Exactly solvable pieces for the SU(5) Heisenberg model on the frustrated bilayer kagome lattice, J = (1, 1, 1/4)

SU(5) spins, each with five colours, sit on the infinite frustrated bilayer kagome lattice. Its 2D cell has six sites (A1 to A6), and A3(−1,1) is A3 shifted by (−1,1) cells. Each cell's 27 bonds form three symmetry classes:
class 1, J₁ = 1: A1–A3, A1–A3(−1,1), A1–A5, A1–A5(0,1), A2–A4, A2–A4(1,−1), A2–A6, A2–A6(1,0), A3–A5, A3–A5(1,0), A4–A6, A4–A6(0,1) (in a layer, making separate nets)
class 2, J₂ = 1: A1–A4, A2–A3, A5–A6 (rungs, making dimers)
class 3, J₃ = 1/4: A1–A2, A1–A2(−1,1), A1–A6, A1–A6(0,1), A2–A5, A2–A5(1,0), A3–A4, A3–A4(1,−1), A3–A6, A3–A6(1,0), A4–A5, A4–A5(0,1) (diagonals between the layers, making a connected net)
H = Σ J Pᵢⱼ counts each bond once, and Pᵢⱼ swaps two sites' colours. Bound the ground-state energy per site, e.

Decimal bounds are rounded outwards (lower ones down, upper ones up). Gaps and percentages come from the printed numbers.

Let pₖ be the mean of ⟨P⟩ over class k. The classes have 2, 1/2 and 2 bonds per site, so e = 2p₁ + (1/2)p₂ + (1/2)p₃. An operator inequality on a small piece, averaged over its symmetry copies, constrains p₁, p₂ and p₃ in any state. Minimizing e under such constraints gives a lower bound. A piece's sites are numbered as listed. The sum C of all swaps within a set equals Σ (column − row) over the boxes of its Young diagram, which has at most five rows, and subsets' diagrams combine by the Littlewood–Richardson rule. Diagrams are given by row lengths, in the order of the C terms.

Single bonds allow −1 ≤ p₁, p₂, p₃ ≤ 1, so e ≥ −3, with the optimum p = (−1, −1, −1).

Stars.
(a) On the five-arm star {A1, A3, A4, A5, A5(0,1), A3(−1,1)}, P₁₂+P₁₃+P₁₄+P₁₅+P₁₆ = C(1…6) − C(2…6) has minimum −4, at [2,1⁴] [2,1³] (C = −9, −5), and next −3, for example at [2,2,1,1] [2,2,1] (C = −5, −2). Its bonds 1–2, 1–4, 1–5, 1–6 (class 1) and 1–3 (class 2) give 4p₁ + p₂ ≥ −4, which the last optimum's −5 violates.
(b) On the nine-arm star {A1, A2, A3, A4, A5, A6, A5(0,1), A6(0,1), A2(−1,1), A3(−1,1)}, P₁₂+P₁₃+P₁₄+P₁₅+P₁₆+P₁₇+P₁₈+P₁₉+P₁,₁₀ = C(1…10) − C(2…10) has minimum −4, at [3,2³,1] [3,2³] (C = −10, −6), [3,3,2,1,1] [3,3,2,1] (C = −7, −3), [4,2,2,1,1] [4,2,2,1] (C = −5, −1) and others, and next −3. Its bonds 1–3, 1–5, 1–7, 1–10 (class 1), 1–4 (class 2) and 1–2, 1–6, 1–8, 1–9 (class 3) give 4p₁ + p₂ + 4p₃ ≥ −4, which the last optimum's −9 violates.
By (a) and (b), e = (3/8)(4p₁ + p₂) + (1/8)(4p₁ + p₂ + 4p₃) ≥ −3/2 − 1/2 = −2, now at p = (−1, 0, 0).

Simplices.
(c) On the 6-site simplex {A1, A2, A3, A4, A5, A6}, the sum of the 15 swaps = C(1…6) has minimum −9, at [2,1⁴], and next −5, at [2,2,1,1]. Its six class-1, three class-2 and six class-3 bonds give 6p₁ + 3p₂ + 6p₃ ≥ −9, which the last optimum's −6 satisfies.
They gain nothing, as p = (−1, 0, 0) still satisfies all 6 inequalities kept for these pieces. The others aren't listed here.

Complete multipartite pieces.
(d) On the complete bipartite graph of 3 + 3 sites {A1, A2, A5, A3, A4, A6}, P₁₄+P₁₅+P₁₆+P₂₄+P₂₅+P₂₆+P₃₄+P₃₅+P₃₆ = C(1…6) − C(4…6) − C(1…3) has minimum −6, at [2,1⁴] [2,1] [1³] (C = −9, 0, −3), up to swapping like groups of sites, and next −5, at [2,2,1,1] [2,1] [2,1] (C = −5, 0, 0). Its bonds 1–4, 2–5, 2–6, 3–4 (class 1), 1–5, 2–4, 3–6 (class 2) and 1–6, 3–5 (class 3) give 4p₁ + 3p₂ + 2p₃ ≥ −6, which the last optimum's −4 satisfies.
They gain nothing, as p = (−1, 0, 0) still satisfies all 13 inequalities kept for these pieces. The others aren't listed here.

Pieces with weighted inner bonds gain nothing, as p = (−25/26, −2/13, 0) has the same energy and satisfies the earlier ones and all 349 inequalities kept for these pieces, which aren't listed here.

Trial states give upper bounds.
A group of n sites, antisymmetrized in n colours, has P = −1 inside. Between groups of n and m sites with s colours in common, ⟨P⟩ = s/(nm).
Colour {A1, A3, A5} with 1,2,3, {A2, A4, A6} with 1,4,5, {A1(0,1), A3(0,1), A5(0,1)} with 2,4,5, {A2(0,1), A4(0,1), A6(0,1)} with 1,2,3, {A1(0,2), A3(0,2), A5(0,2)} with 1,4,5 and {A2(0,2), A4(0,2), A6(0,2)} with 2,3,5, and repeat by (1,1) and (1,−2). Then p₁ = (18 × (−1) + 12 × 1/9 + 6 × 2/9)/36 = −23/54, p₂ = 1/9 and p₃ = (21 × 1/9 + 9 × 2/9 + 6 × 1/3)/36 = 19/108, so e ≤ −17/24 < −0.7083.
Colour {A1, A4, A6(0,1)} with 1,2,3, {A2, A3, A5(1,0), A6(1,0), A1(1,−1)} with 1,2,3,4,5, {A1(0,1), A2(0,1), A3(0,1), A4(0,1), A5(0,1)} with 1,2,3,4,5 and {A2(0,2), A3(0,2), A4(0,2), A5(0,2), A6(0,2)} with 1,2,3,4,5, and repeat by (1,0) and (1,−3). Then p₁ = (13 × (−1) + 23 × 1/5)/36 = −7/30, p₂ = (7 × (−1) + 2 × 1/5)/9 = −11/15 and p₃ = (13 × (−1) + 23 × 1/5)/36 = −7/30, so e ≤ −19/20 = −0.95.
Random colours have e = 3/5, and the second state gains 31/20 on that.

Each row keeps the pieces above it, except in the last column. Gaps run from the exact fractions above to the −19/20 of the second state, relative to that gain.
pieces added | inequalities kept for these pieces (the strongest for each left side) | e ≥ | gap | e ≥ from these and single bonds
single bonds | 6 | −3.0000 | 132% | −3.0000
stars | 19 | −2.0000 | 68% | −2.0000
simplices | 6 | −2.0000 | 68% | −2.5000
complete multipartite pieces | 13 | −2.0000 | 68% | −2.3334
pieces with weighted inner bonds | 349 | −2.0000 | 68% | −2.2381
The last column also rests on:
  8p₁ + 8p₃ ≥ −8, from equal weights on the complete bipartite graph of 2 + 8 sites {A1, A4, A2, A3, A5, A6, A5(0,1), A6(0,1), A2(−1,1), A3(−1,1)}
  4p₁ + 2p₂ + p₃ ≥ −5, from weights 1 (1–3, 1–4, 1–5, 1–6, 2–3, 2–4, 2–5, 2–6) and −1 (1–2) on the 6-site piece {A1, A2, A3, A4, A5, A6}
  10p₁ + 5p₂ + 7p₃ ≥ −14, from weights 2 (1–3, 1–4, 1–5, 1–6, 2–3, 2–4, 2–5, 2–6) and 1 (3–4, 3–5, 3–6, 4–5, 4–6, 5–6) on the 6-site piece {A1, A2, A3, A4, A5, A6}
  30p₁ + p₂ + 4p₃ ≥ −29, from weights 5 (2–3, 2–4, 2–5, 2–6, 3–4, 5–6) and 1 (1–2, 1–3, 1–4, 1–5, 1–6) on the 6-site piece {A1, A4, A2, A6, A6(0,1), A2(−1,1)}
  for simplices, e = (3/2)p₁ + (1/4)p₂ + (1/12)(6p₁ + 3p₂ + 6p₃) ≥ −3/2 − 1/4 − 3/4 = −5/2
  for complete multipartite pieces, e = (7/6)p₁ + (1/6)(4p₁ + 3p₂ + 2p₃) + (1/48)(8p₁ + 8p₃) ≥ −7/6 − 1 − 1/6 = −7/3
  for pieces with weighted inner bonds, e = (41/252)(4p₁ + 2p₂ + p₃) + (1/36)(10p₁ + 5p₂ + 7p₃) + (1/28)(30p₁ + p₂ + 4p₃) ≥ −205/252 − 7/18 − 29/28 = −47/21
Of the inequalities kept in all rows together, 379 aren't printed above, as no bound in the table needs them.

So −2.0000 ≤ e ≤ −0.9500. The second state leaves slack 7/3 in (a) and 7/5 in (b). Multiplied by 3/8 and 1/8, that is 83% and 17% of the gap of 21/20. With e ≤ −19/20, single bonds and the lettered inequalities force p₁ ≤ −0.050; p₃ ≥ −0.700. Separable pairs have p₁ ≥ 0, so there are entangled bonds in class 1.

Varying J₂ alone also uses:
  4p₁ + 4p₃ ≥ −4, from equal weights on the eight-arm star {A1, A2, A3, A5, A6, A5(0,1), A6(0,1), A2(−1,1), A3(−1,1)}
  2p₁ + 2p₂ − p₃ ≥ −3, from weights 2 (1–2, 1–3) and −1 (2–3) on the triangle {A1, A3, A4}
  5p₁ + 3p₂ − 2p₃ ≥ −6, from weights 3 (1–2, 1–3, 1–4) and −1 (2–3, 2–4, 3–4) on the tetrahedron {A1, A3, A4, A5}
  30p₁ + p₂ + 4p₃ ≥ −29, as above
The bound is then a broken line:
J₂ | optimal p | e ≥
0 to 3/26 | (−1, 1, 0) | −2 + (1/2)J₂
3/26 to 1/4 | (−25/26, 0, −1/26) | −101/52
1/4 to 1 | (−25/26, −2/13, 0) | −25/13 − (1/13)J₂
1 to 7/4 | (−6/7, −4/7, 0) | −12/7 − (2/7)J₂
7/4 to 2 | (−16/21, −16/21, −1/21) | −65/42 − (8/21)J₂